The three lowest ³D levels of C⁴⁺, with the nucleus screened at κ = 0.05

Two electrons move in continuous space around a fixed nucleus of charge 6. In atomic units,
H = p₁²/2 + p₂²/2 − 6exp(−0.05r₁)/r₁ − 6exp(−0.05r₂)/r₂ + 1/r₁₂.
The ³D sector has L = 2, even parity and antisymmetry in the positions of 1 and 2. Its continuum starts at E∞, the screened 1s energy of C⁵⁺. Enclose its lowest levels E₁ ≤ E₂ ≤ E₃, relative to the binding energies Bₖ = E∞ − Eₖ, taking the bound on E₄ from a homotopy.

Bounds and the final ranges are rounded outwards (lower ends down, upper ends up), but Ritz values along the path to the nearest. Gaps, shortfalls and margins come from the printed numbers, unless stated otherwise.

The start. Dropping 1/r₁₂ leaves H(0), two electrons in −6exp(−0.05r)/r. Counting nodes in interval arithmetic gives −17.701864701 ≤ E∞ ≤ −17.701864700. Every other orbital lies above −4.3, and twice that exceeds E∞, so below E∞ one electron stays in 1s. Screening raises a level by between 0 and 0.3:
orbital | Coulomb | screened ≥ | Coulomb + 0.3
3d | −2.00000 | −1.71274 | −1.70000
4d | −1.12500 | −0.84973 | −0.82500
5d | −0.72000 | −0.45924 | −0.42000
6d | −0.50000 | −0.25581 | −0.20000
7d | −0.36735 | −0.14129 | −0.06735
8d | −0.28125 | −0.07450 | 0.01875
9d | −0.22222 | −0.03557 | 0.07778
Adding E∞, the lowest ³D levels of H(0) are at least −19.4147 (1s3d), −18.5516 (1s4d), −18.1612 (1s5d), −17.9577 (1s6d), −17.8432 (1s7d), −17.7764 (1s8d) and −17.7375 (1s9d).

The homotopy. H(t) = H(0) + t/r₁₂ increases with t, so a lower bound on a level holds for all later t. Each step picks a t at which level j is still under the known bound ρ on level j + 1, and bounds level j by Temple's inequality, Eⱼ ≥ ⟨H⟩ − σ²/(ρ − ⟨H⟩), for a function of 147 terms with variance σ². It starts from H(0)'s level 7, and rounds each bound down:
t | known | ⟨H(t)⟩ | σ² | new
0.51 | E₇ ≥ −17.7375 | −17.73828 | 7.38e-7 | E₆ ≥ −17.7393
1 | E₆ ≥ −17.7393 | −17.74420 | 3.06e-6 | E₅ ≥ −17.7449
1 | E₅ ≥ −17.7449 | −17.81467 | 3.67e-5 | E₄ ≥ −17.8152
So the index falls from 7 to 4, and that level's Ritz value at t = 1 is −17.8151.

The lowest Ritz values along the path, in the homotopy's space of 147 terms:
t | E₁ | E₂ | E₃ | E₄ | E₅
0 | −19.4146 | −18.5516 | −18.1611 | −17.9577 | −17.8431
0.25 | −19.2524 | −18.4610 | −18.1040 | −17.9191 | −17.8161
0.5 | −19.0970 | −18.3744 | −18.0496 | −17.8825 | −17.7905
0.75 | −18.9486 | −18.2918 | −17.9978 | −17.8478 | −17.7665
1 | −18.8071 | −18.2131 | −17.9486 | −17.8151 | −17.7442

Temple and Lehmann. Take the bound on E₄ as ρ = −17.8152. No level lies between E₃ and ρ, so (H − E₃)(H + 17.8152) ≥ 0. Any ψ with ⟨H⟩ < −17.8152 and variance σ² then gives E₃ ≥ ⟨H⟩ − σ²/(−17.8152 − ⟨H⟩). Temple's bound uses the third Rayleigh–Ritz function, and Lehmann's the function that maximizes the right-hand side, among
ψ = [w₂²P(Ω) + w₁w₂P(Ω − 2) + w₁²P(Ω − 4)] exp(−6r₁ − 0.77r₂) + [w₂²P(Ω − 2) + w₁w₂P(Ω − 3)] exp(−6r₁ − 6r₂) − (1 ↔ 2),
where wⱼ = xⱼ + iyⱼ, and each P(n) is any polynomial of degree n in r₁, r₂, r₁₂ (absent for n < 0). The table gives the Ritz upper bound, that function's variance, the two lower bounds, and the gap from Lehmann to Ritz.
Ω | terms | Ritz | σ² | Temple | Lehmann | gap/B₃ | seconds
1 | 4 | −0.30 | 109 | – | – | – | 0.07
2 | 12 | −17.914 | 0.0125 | −18.05 | −17.962 | 0.19 | 0.2
3 | 28 | −17.939 | 0.0180 | −18.09 | −17.952 | 0.053 | 0.5
4 | 57 | −17.9474 | 0.00659 | −17.998 | −17.9490 | 0.0065 | 1
5 | 103 | −17.94853 | 8.87e-4 | −17.9552 | −17.94892 | 0.0016 | 2
6 | 171 | −17.9486187 | 7.63e-5 | −17.94920 | −17.948686 | 2.7e-4 | 6
Up to Ω = 1 the Ritz value exceeds −17.8152, so no lower bound is given. Interval arithmetic certifies −17.948686 ≤ E₃ ≤ −17.9486187, and the upper bound gives the scale B₃ ≈ 0.2468.

A certificate of 10 terms:
ψ = (1 − 0.968r₂ − 0.000551r₁₂ + 0.271r₂² + 0.000299r₂r₁₂ − 0.0223r₂³ − 0.0000178r₂r₁₂²) w₂² exp(−6r₁ − 0.77r₂) + (−0.000124) w₁w₂ exp(−6r₁ − 0.77r₂) + (−1.11r₂ + 0.637r₁₂) w₂² exp(−6r₁ − 6r₂) − (1 ↔ 2)
has ⟨H⟩ ≈ −17.85310 and σ² ≈ 0.003715. Subtracting 0.003715/0.0379 gives E₃ ≥ −17.9512, which is 0.010 B₃ short of the upper bound. Refitting without each term in turn, with unrounded coefficients, multiplies the shortfall by 2.1, 2.6, 1.0, 3.3, 1.0, 4.6, 1.0, 1.0, 1.2, 1.2.

What mattered for E₃. With the space at Ω = 5 restricted in one way at a time, the unrounded bounds lie this far from the unrounded Ritz value at Ω = 6, in units of B₃:
restriction | terms | Ritz above | Lehmann below
full space | 103 | 3.5e-4 | 0.0012
without exp(−6r₁ − 6r₂) | 80 | 0.0011 | 0.0021
no r₁₂ in P | 46 | 5.3e-4 | 0.0014
even powers of r₁₂ in P | 65 | 3.8e-4 | 0.0012
P linear in r₁₂ | 75 | 3.5e-4 | 0.0012
P quadratic in r₁₂ | 91 | 3.5e-4 | 0.0012
only the factor w₂² | 76 | 3.5e-4 | 0.0012

Level 2. The lower bound on E₃, rounded down, now serves as ρ = −17.949, with
ψ = [w₂²P(Ω) + w₁w₂P(Ω − 2) + w₁²P(Ω − 4)] exp(−6r₁ − 1.6r₂) + [w₂²P(Ω − 2) + w₁w₂P(Ω − 3)] exp(−6r₁ − 6r₂) − (1 ↔ 2).
Ω | terms | Ritz | σ² | Temple | Lehmann | gap/B₂ | seconds
1 | 4 | −18.077 | 0.168 | −19.4 | −18.82 | 1.5 | 0.04
2 | 12 | −18.199 | 0.0369 | −18.35 | −18.240 | 0.080 | 0.2
3 | 28 | −18.2119 | 0.00622 | −18.236 | −18.2154 | 0.0068 | 0.3
4 | 57 | −18.21301 | 5.44e-4 | −18.2151 | −18.21332 | 6.1e-4 | 0.7
5 | 103 | −18.213073 | 3.86e-5 | −18.21322 | −18.213097 | 4.7e-5 | 2
6 | 171 | −18.2130761 | 1.88e-6 | −18.2130833 | −18.2130779 | 3.5e-6 | 5
At Ω = 2, by the unrounded values, Lehmann gives up about 0.0058 in ⟨H⟩ to cut σ² from 0.0369 to 0.0112. So −18.2130779 ≤ E₂ ≤ −18.2130761, and the upper bound gives the scale B₂ ≈ 0.5112.

A certificate of 9 terms:
ψ = (1 − 0.13r₂ + 0.0032r₁₂ − 0.09r₁r₂ + 0.09r₁r₁₂ − 0.05r₂³ + 0.017r₁r₂² − 0.017r₁r₁₂²) w₂² exp(−6r₁ − 1.6r₂) + (0.45r₁₂) w₂² exp(−6r₁ − 6r₂) − (1 ↔ 2)
has ⟨H⟩ ≈ −18.20974 and σ² ≈ 0.00235. Subtracting 0.00235/0.26074 gives E₂ ≥ −18.2188, which is 0.011 B₂ short of the upper bound. Refitted without each term in turn, the shortfall grows by factors of 26, 2.2, 1.1, 1.9, 1.9, 110, 1.7, 1.7, 1.6.

Uncertified moments of three trial functions for E₂, where a cusp is the mean logarithmic slope of ψ at contact:
function | Ritz, Ω = 2 | Lehmann, Ω = 2 | Ritz, Ω = 6
⟨r₁⟩ = ⟨r₂⟩ | 2.034 | 1.943 | 2.261
⟨r₁₂⟩ | 3.827 | 3.647 | 4.281
⟨1/r₁₂⟩ | 0.3398 | 0.3688 | 0.3067
cusp in r₁ (Kato's value: −6) | −6.000 | −6.000 | −6.000

Level 1. The lower bound on E₂, rounded down, now serves as ρ = −18.214, with
ψ = [w₂²P(Ω) + w₁w₂P(Ω − 2) + w₁²P(Ω − 4)] exp(−6r₁ − 2.2r₂) + [w₂²P(Ω − 2) + w₁w₂P(Ω − 3)] exp(−6r₁ − 6r₂) − (1 ↔ 2).
Ω | terms | Ritz | σ² | Temple | Lehmann | gap/B₁ | seconds
0 | 1 | −18.66 | 0.287 | −19.31 | −19.31 | 0.59 | 0.03
1 | 4 | −18.7936 | 0.0420 | −18.867 | −18.830 | 0.033 | 0.05
2 | 12 | −18.8063 | 0.00605 | −18.817 | −18.8092 | 0.0026 | 0.2
3 | 28 | −18.807082 | 4.56e-4 | −18.80786 | −18.80740 | 2.9e-4 | 0.4
4 | 57 | −18.807110 | 3.87e-5 | −18.807176 | −18.807150 | 3.6e-5 | 1
5 | 103 | −18.80711121 | 4.15e-6 | −18.8071183 | −18.8071161 | 4.4e-6 | 2
6 | 171 | −18.80711125 | 4.30e-7 | −18.80711198 | −18.80711181 | 5.1e-7 | 5
So −18.80711181 ≤ E₁ ≤ −18.80711125, and the upper bound gives the scale B₁ ≈ 1.105.

A certificate of 8 terms:
ψ = (1 + 0.7r₂ + 0.097r₁₂ − 0.1r₁r₂ + 0.1r₁r₁₂ − 0.02r₁₂² + 0.085r₂³) w₂² exp(−6r₁ − 2.2r₂) + (0.17) w₂² exp(−6r₁ − 6r₂) − (1 ↔ 2)
has ⟨H⟩ ≈ −18.80702 and σ² ≈ 0.00106. Subtracting 0.00106/0.59302 gives E₁ ≥ −18.8089, which is 0.0016 B₁ short of the upper bound. Refitted without each term in turn, the shortfall grows by factors of 42, 15, 3.2, 2.3, 2.3, 2.1, 6.9, 1.3.

Where the slack in E₁ is. By quadrature, each range of the larger distance holds these shares of the Ritz function's probability and variance:
max(r₁, r₂) | probability at Ω = 5 | σ² at Ω = 2 | σ² at Ω = 5
below 0.08 | < 0.1% | 0.1% | 0.1%
0.08 to 0.4 | < 0.1% | 42.4% | 13.7%
0.4 to 2 | 49.5% | 42.8% | 77.2%
2 to 5 | 50.2% | 13.4% | 7.9%
above 5 | 0.3% | 1.3% | 1.1%

What the starting level buys:
start at t = 0 | steps in t | E₄ ≥ | margin over E₃'s upper bound, in B₃
E₄ ≥ −17.9577 | none | −17.9577 | too low
E₅ ≥ −17.8432 | 0.77 | −17.8474 | 0.41
E₆ ≥ −17.7764 | 0.63, 1 | −17.8153 | 0.54
E₇ ≥ −17.7375 | 0.51, 1, 1 | −17.8152 | 0.54

What follows. One unit of energy is about 27.211 eV, and the approximate values come from the lower ends. The last 2 columns show how far each lower bound falls short of the best upper one, divided by that level's scale.
k | Bₖ | ≈ Bₖ in eV | H(0) | Lehmann
1 | 1.10524654 to 1.10524711 | 30.1 | 0.55 | 5.1e-7
2 | 0.5112113 to 0.5112132 | 13.9 | 0.66 | 3.5e-6
3 | 0.2467539 to 0.2468213 | 6.71 | 0.86 | 2.7e-4
The fourth ³D level is bound by at most 0.12.